Glauber dynamics of the Ising model with mixed couplings in a field on the anisotropic honeycomb lattice

Every site of the anisotropic honeycomb lattice (each site has 2 zigzag bonds and 1 vertical bond) has a spin + or −. A configuration's weight has a factor 1/3 per zigzag bond with equal spins, 3 per vertical bond with equal spins and 3 per +. At rate 1 each site is redrawn given the rest. Bound the generator's least nonzero decay rate Δ, for all large periodic systems whose sides are multiples of 6 cells.

All bounds and ranges are rounded outwards (lower limits down, upper ones up).

Dobrushin's bound. A one-site difference between two coupled copies heals at rate 1. It spreads to a neighbour no faster than its influence, the total variation by which it changes that neighbour's law. So Δ ≥ 1 − Σ influence. Throughout, outside neighbours are treated as independent, even if shared or adjacent, which only adds cases. A site's law, as one neighbour (the partner) changes, with one row for each value of its odds:
other neighbours | odds +:− without the partner | P(+) if the partner is +, − | influence
zigzag bond:
zigzag +, vertical + | 3:1 | 1/2, 9/10 | 2/5
zigzag +, vertical − | 1:3 | 1/10, 1/2 | 2/5
zigzag −, vertical + | 27:1 | 9/10, 81/82 | 18/205
vertical bond:
zigzag ++ | 1:3 | 1/2, 1/10 | 2/5
zigzag +− | 3:1 | 9/10, 1/2 | 2/5
zigzag −− | 27:1 | 81/82, 9/10 | 18/205
Here 1 − (2·2/5 + 1·2/5) is −1/5, so it fails.

Pairs. Minus the generator is a sum H of projectors hₓ = 1 − (conditional average over site x), which commute unless adjacent, so H² ≥ H + Σ{h,h′} over bonds. Also {h,h′} ≥ −c(h + h′), with c the two sites' maximal correlation given the rest. The largest distinct values:
bond | their odds without each other | joint weights | c²
zigzag | 3:1, 3:1 | [[9,9], [9,1]] | 72²/(18·10·18·10) = 4/25
vertical | 1:3, 1:3 | [[1,1], [1,9]] | 8²/(2·10·2·10) = 4/25
So the largest c on each bond equals the largest influence, and this gains nothing on Dobrushin.

Clusters. A semidefinite program shares the products in H² among the bonds and the connected sets of k sites, so that each set's Σb{h,h′} + Σah is ≥ 0 for every boundary. Then Δ ≥ 1 − Σa, summed over the sets that contain a site.
k | shapes | boundary cases | Δ ≥ (each a constant) | Δ ≥ (each a depends on the neighbours) | unknowns in the latter | seconds
2 | 2 | 12 | fails (≈ −0.20) | fails (≈ −0.14) | 12 | 0.01
3 | 2 | 42 | fails (≈ −0.20) | fails (≈ −0.079) | 49 | 0.05
4 | 5 | 129 | fails (≈ −0.13) | fails (≈ −0.040) | 122 | 0.7
5 | 8 | 456 | fails (≈ −0.11) | fails (≈ −0.028) | 323 | 17

Upper bound. Δ ≤ ⟨H²⟩/⟨H⟩ for any test function. Take Σεₓuₓ, with u = 1, −1 on +, − and ε changing sign across zigzag bonds only. With dₓ = hₓuₓ, the ratio is 1 + 2Σ_bonds Re(ε*ε′)⟨dd′⟩/Σ_sites |ε|²⟨d²⟩. Each average lies between its extremes over all boundary conditions of a surrounding patch:
patch | ⟨d²⟩ | ⟨dd′⟩ zigzag | ⟨dd′⟩ vertical | Δ ≤
6 sites (0.01 s) | 0.167 to 0.867 | 0.052 to 0.27 | −0.258 to −0.026 | 0.851
10 sites (0.02 s) | 0.223 to 0.793 | 0.069 to 0.251 | −0.239 to −0.034 | 0.784
14 sites (0.02 s) | 0.249 to 0.643 | 0.094 to 0.23 | −0.219 to −0.058 | 0.618
20 sites (0.4 s) | 0.292 to 0.602 | 0.1 to 0.19 | −0.212 to −0.072 | 0.549
Per cell, the last is 1 + (−4·0.1 − 2·0.072)/(2·0.602). So Δ ≤ 0.549, and none of these lower bounds is positive.